Three lower bounds compared for a three-term power-law potential in two dimensions

(a) A particle in two dimensions has H = −∇² + V with V = 9r² − r/4 − 6/r (ħ²/2m = 1). E₀ is its lowest energy with angular momentum ℓ = 1. Bound E₀ by a solvable potential, by a factorization and by Temple's inequality.
(b) As in (a), with V = 9r² − r/4 − 10/r.

Bounds are rounded outwards (lower ones down, upper ones up), and energy variances are rounded up. Gaps, percentages and ratios of misses come from the rounded numbers as printed.

(a) Writing ψ = re^(iθ)f(r) makes f a radial function in 4 dimensions, with ∇²f = f″ + 3f′/r and weight r³.

The Coulomb potential V₀ = −9/r has levels eₙ = −81/(2n + 3)². Since
  r(V − V₀ − 8) = 9r³ − r²/4 − 8r + 3 = 9r(r − 7/12)² + (41/4)(r − 177/328)² + 159/10496 ≥ 0
min–max gives E₀ ≥ −9 + 8 = −1.

For real W(r), integrating ‖f′ + Wf‖² by parts gives H = A†A + U, with A = d/dr + W and U = V + div W − W², where div W = W′ + 3W/r (it is enough to treat f that vanish near r = 0). As A†A ≥ 0, E₀ ≥ inf U, and a number lies under U if the difference can be written with no negative term. With W = kr + b + a/r, U = (9 − k²)r² − (2bk + 1/4)r − 2ak − b² + 4k + (−2ab + 3b − 6)/r + (2a − a²)/r², and inf U is largest near a = 0.0567, b = 1.64 and k = 2.24. For W = 11r/5 + 33/20 + 3/(50r),
  div W = 44/5 + 99/(20r) + 3/(25r²) and W² = 121r²/25 + 363r/50 + 5973/2000 + 99/(500r) + 9/(2500r²)
  U = 104r²/25 − 751r/100 + 11627/2000 − 156/(125r) + 291/(2500r²)
  r²(U − 31/30) = 104r⁴/25 − 751r³/100 + 28681r²/6000 − 156r/125 + 291/2500 = (104/25)(r² − 751r/832 + 1/6)² + 3387r²/832000 + 11r/3000 + 19/22500 ≥ 0
so E₀ ≥ 31/30 > 1.03.

Let E₁ be the next level in this sector. The isotonic potential V₀ = 529r²/64 − 15/(16r²) has levels eₙ = (23/8)(4n + 5/2). Since
  r²(V − V₀ + 77/8) = 47r⁴/64 − r³/4 + 77r²/8 − 6r + 15/16 = (48/5)(r − 5/16)² + (5/8)r²(r − 1/5)² + 7r⁴/64 ≥ 0
min–max gives E₁ ≥ 299/16 − 77/8 = 145/16 > 9. If E₁ ≥ ρ, then (H − E₀)(H − ρ) ≥ 0, so a state of mean energy η < ρ and variance σ² gives Temple's bounds η − σ²/(ρ − η) ≤ E₀ ≤ η.

For f = (1 + 2r)φ with φ = e^(−4r), (H − 1)f = (18r³ + 17r²/2 − 137r/4 + 11)φ. Averaging over the normalized φ², ⟨rⁿ⁺¹⟩/⟨rⁿ⟩ = (n + 4)/8, so ⟨r⟩ = 1/2, ⟨r²⟩ = 5/16, ⟨r³⟩ = 15/64, ⟨r⁴⟩ = 105/512, ⟨r⁵⟩ = 105/512 and ⟨r⁶⟩ = 945/4096. Then
  ‖f‖² = ⟨4r² + 4r + 1⟩ = 5/4 + 2 + 1 = 17/4
  (f, (H − 1)f) = ⟨36r⁴ + 35r³ − 60r² − 49r/4 + 11⟩ = 945/128 + 525/64 − 75/4 − 49/8 + 11 = 219/128
  ‖(H − 1)f‖² = ⟨324r⁶ + 306r⁵ − 4643r⁴/4 − 745r³/4 + 21761r²/16 − 1507r/2 + 121⟩ = 76545/1024 + 16065/256 − 487515/2048 − 11175/256 + 108805/256 − 1507/4 + 121 = 51359/2048
so η = 1 + (219/128)/(17/4) = 763/544 and σ² = (51359/2048)/(17/4) − (219/544)² < 5.74. Thus E₀ ≥ 763/544 − 5.74/(9 − 763/544) > 0.64.

So 1.03 ≤ E₀ ≤ 1.41, a gap of 3.8% of the kinetic energy (9.94). Numerically (uncertified) E₀ ≈ 1.176. On the same scale the lower bounds −1.00, 1.03 and 0.64 miss it by 22%, 1.5% and 5.4%, and the upper by 2.4%. Here the factorization comes 0.536/0.146 ≈ 3.7 times closer than Temple's inequality.

(b) The Coulomb potential V₀ = −11/r has levels eₙ = −121/(2n + 3)². Since
  r(V − V₀ − 19/5) = 9r³ − r²/4 − 19r/5 + 1 = (r − 2/5)²(9r + 107/20) + (8/5)(r − 3/10)² ≥ 0
min–max gives E₀ ≥ −121/9 + 19/5 = −434/45.

With W = br + a, U = (9 − b²)r² − (2ab + 1/4)r + 4b − a² + (3a − 10)/r, and inf U is largest near a = 3.33 and b = 1.14. For W = r + 10/3,
  div W = 4 + 10/r and W² = r² + 20r/3 + 100/9
  U = 8r² − 83r/12 − 64/9
  U + 69/8 = 8r² − 83r/12 + 109/72 = 8(r − 83/192)² + 29/1536 ≥ 0
so E₀ ≥ −69/8 = −8.625.

The Coulomb potential V₀ = −18/r has levels eₙ = −324/(2n + 3)². Since
  r(V − V₀ − 15) = 9r³ − r²/4 − 15r + 8 = (r − 2/3)²(9r + 27/4) + 5(r − 1)² ≥ 0
min–max gives E₁ ≥ −324/25 + 15 = 51/25 > 2.

For f = (1 + 2r)φ with φ = e^(−5r), (H + 8)f = (18r³ + 17r²/2 − 137r/4 + 13 − 1/r)φ. Averaging over the normalized φ², ⟨rⁿ⁺¹⟩/⟨rⁿ⟩ = (n + 4)/10, so ⟨1/r²⟩ = 50/3, ⟨1/r⟩ = 10/3, ⟨r⟩ = 2/5, ⟨r²⟩ = 1/5, ⟨r³⟩ = 3/25, ⟨r⁴⟩ = 21/250, ⟨r⁵⟩ = 42/625 and ⟨r⁶⟩ = 189/3125. Then
  ‖f‖² = ⟨4r² + 4r + 1⟩ = 4/5 + 8/5 + 1 = 17/5
  (f, (H + 8)f) = ⟨36r⁴ + 35r³ − 60r² − 33r/4 + 11 − 1/r⟩ = 378/125 + 21/5 − 12 − 33/10 + 11 − 10/3 = −307/750
  ‖(H + 8)f‖² = ⟨324r⁶ + 306r⁵ − 4643r⁴/4 − 457r³/4 + 21729r²/16 − 1815r/2 + 475/2 − 26/r + 1/r²⟩ = 61236/3125 + 12852/625 − 97503/1000 − 1371/100 + 21729/80 − 363 + 475/2 − 260/3 + 50/3 = 252911/50000
so η = −8 + (−307/750)/(17/5) = −20707/2550 and σ² = (252911/50000)/(17/5) − (307/2550)² < 1.48. Thus E₀ ≥ −20707/2550 − 1.48/(2 + 20707/2550) > −8.267.

So −8.267 ≤ E₀ ≤ −8.120, a gap of 0.94% of the kinetic energy (15.6). Numerically (uncertified) E₀ ≈ −8.1604. On the same scale the lower bounds −9.645, −8.625 and −8.267 miss it by 9.5%, 3.0% and 0.68%, and the upper by 0.26%. Here Temple's inequality comes 0.4646/0.1066 ≈ 4.4 times closer than the factorization.